Casimir bounds for Cu₁₂ as a ring of 4 linked triangles

All 12 sites are Cu²⁺ (s = 1/2). H = Σ J Sᵢ·Sⱼ over 16 bonds (model values, cm⁻¹):
J = 60 on 1–12, 3–4, 6–7, 9–10
J = 40 on 1–2, 1–3, 2–3, 4–5, 4–6, 5–6, 7–8, 7–9, 8–9, 10–11, 10–12, 11–12
Bound E₀, the lowest of its 4096 energies, by splitting H into solvable pieces.

Bounds are rounded outwards (lower ones down, upper ones up). Gaps, the slack and its shares come from the printed numbers.

If H is a sum of pieces, E₀ is at least the sum of their lowest eigenvalues. S(A) sums the spins on the sites A, so S(A)² = Σ s(s+1) + 2Σ Sᵢ·Sⱼ. Two such spins of sizes a and b, coupled to c (written a ⊗ b → c), have S(A)·S(B) = [c(c+1) − a(a+1) − b(b+1)]/2. Images are under the 8 symmetries generated by (1 3)(4 12)(5 11)(6 10)(7 9) and (1 4 7 10)(2 5 8 11)(3 6 9 12).

Minimizing each bond, E₀ ≥ −12×40×(1/2)×(1/2 + 1) − 4×60×(1/2)×(1/2 + 1) = −540. That would need S₁·S(2,3,12) = −3×0.75 = −2.25, below its minimum −1.25.

A star is a site with some of its neighbours. A linear program shares the couplings among stars:
  20 S₁·S(2,3,12) ≥ −20×(1/2)×(3/2 + 1) = −25 [8 images]
  10 S₁·S(2,12) ≥ −10×(1/2)×(1 + 1) = −10 [8 images]
  10 S₂·S(1,3) ≥ −10×(1/2)×(1 + 1) = −10; likewise S₅·S(4,6), S₈·S(7,9) and S₁₁·S(10,12)
Pairs in several pieces get their full J: 20 + 2×10 = 40 on 1–2; 2×20 = 40 on 1–3; 2×20 + 2×10 = 60 on 1–12 (and pairs equivalent by symmetry). So E₀ ≥ −8×25 − 8×10 − 4×10 = −320. No weights do better: ⟨Sᵢ·Sⱼ⟩ = −0.5 on 1–2, 1–12, 2–3, 3–4, 4–5, 5–6, 6–7, 7–8, 8–9, 9–10, 10–11, 11–12; −0.25 on 1–3, 4–6, 7–9, 10–12 obeys all such inequalities at this energy. But it makes S(1,2,3)² = 2.25 + 2×(−2×0.5 − 0.25) = −0.25, below its minimum 0.75.

Adding triangles:
  20 S(1,2,3)² ≥ 20×(1/2)×(3/2) = 15; likewise S(4,5,6)², S(7,8,9)² and S(10,11,12)²
  60 S₁·S₁₂ ≥ −60×(1/2)×(1/2 + 1) = −45; likewise S₃·S₄, S₆·S₇ and S₉·S₁₀
Subtract the squares' s(s+1) terms, 240×0.75 = 180. So E₀ ≥ 4×15 − 4×45 − 180 = −300.

S(A)², S(B)² and S(A)·S(B) commute, so mixed pieces are solvable too, bonded or not:
  (180/7) S₁·S(2,3,12) + (30/7) S(2,3,12)² is least at 1/2 ⊗ 3/2 → 1: (180/7)×(−5/4) + (30/7)×(15/4) = −225/14 [8 images]
  −(60/7) S(1,6)·S(3,4) + (30/7) S(3,4)² is least at 1 ⊗ 1 → 2: −(60/7)×1 + (30/7)×2 = 0 [4 images]
  (20/7) S(1,2,3)² ≥ (20/7)×(1/2)×(3/2) = 15/7; likewise S(4,5,6)², S(7,8,9)² and S(10,11,12)²
  −(60/7) S₁·S₁₁ ≥ −(60/7)×(1/2)×(1/2) = −15/7; likewise S₂·S₄, S₂·S₁₂, S₃·S₅, S₅·S₇, S₆·S₈, S₈·S₁₀ and S₉·S₁₁
Pairs in several pieces get their full J: 180/7 + 60/7 + 40/7 = 40 on 1–2; 2×180/7 + 40/7 − 2×60/7 = 40 on 1–3; 60/7 − 60/7 = 0 on 1–4, 1–11; 2×180/7 + 60/7 = 60 on 1–12 (and pairs equivalent by symmetry). Subtract the squares' s(s+1) terms, (1200/7)×(3/4) = 900/7. So E₀ ≥ −8×225/14 + 4×15/7 − 8×15/7 − 900/7 = −1860/7.

Any state's mean energy bounds E₀ from above. A collinear state with 3, 6, 9, 12 down frustrates 1–2, 4–5, 7–8, 10–11 and gives −4×15 − 8×10 + 4×10 = −100. In a coupled state Sᵢ acts as gᵢS(A) (projection theorem), with g = 1 at first. Joining A to B adds the energy K times the product S(A)·S(B), where K = Σ J gᵢgⱼ over the bonds between them:
  Align S(1,11) to 1: g = 1/2.
  Align S(2,12) to 1: g = 1/2.
  Align S(5,7) to 1: g = 1/2.
  Align S(6,8) to 1: g = 1/2.
  S₉ with S₁₀, 1/2 ⊗ 1/2 → 0: product (0 − 0.75 − 0.75)/2 = −0.75, K = 60, energy −45.
  S₃ with S₄, 1/2 ⊗ 1/2 → 0: product (0 − 0.75 − 0.75)/2 = −0.75, K = 60, energy −45.
  S(1,11) with S(2,12), 1 ⊗ 1 → 0: product (0 − 2 − 2)/2 = −2, K = 2×40×(1/2)×(1/2) + 60×(1/2)×(1/2) = 35, energy −70.
  S(5,7) with S(6,8), 1 ⊗ 1 → 0: product (0 − 2 − 2)/2 = −2, K = 2×40×(1/2)×(1/2) + 60×(1/2)×(1/2) = 35, energy −70.
So E₀ ≤ −2×45 − 2×70 = −230, with S = 0.

method | certified E₀ | relative gap to −240.75
16 bonds | ≥ −540.00 | 124%
+ 36 stars | ≥ −320.00 | 33%
+ 4 triangles | ≥ −300.00 | 25%
24 pieces as above | ≥ −265.72 | 10%
SDP, ⟨O†O⟩ ≥ 0 for O linear in the spins (12 moments, <0.1 s) | ≥ −360.01 | 50%
SDP, O quadratic (224 moments, 0.3 s) | ≥ −241.96 | 0.50%
collinear | ≤ −100.00 | 58%
coupled | ≤ −230.00 | 4.5%
diagonalization (blocks ≤ 297, <0.1 s) | −240.76 to −240.75 | 0

Uncertified ⟨Sᵢ·Sⱼ⟩, averaged over images, in the ground state (coupled state in brackets): −0.308 (−0.250) on 1–2, 0.005 (0.000) on 1–3, −0.596 (−0.625) on 1–12. The last split's slack, −240.75 + 265.72 = 24.97, divides among its pieces by how far their means in that state (from unrounded correlations) exceed their minima:
piece | mean | minimum | share with images
(180/7) S₁·S(2,3,12) + (30/7) S(2,3,12)² | −14.72 | −225/14 | 43%
−(60/7) S₁·S₁₁ | −1.41 | −15/7 | 23%
−(60/7) S(1,6)·S(3,4) + (30/7) S(3,4)² | 1.28 | 0 | 21%
(20/7) S(1,2,3)² | 2.94 | 15/7 | 13%

Diagonalization finds S = 0 for the ground state. It puts other total spins, led by 1, above −231.35, so at least 9.4 cm⁻¹ higher.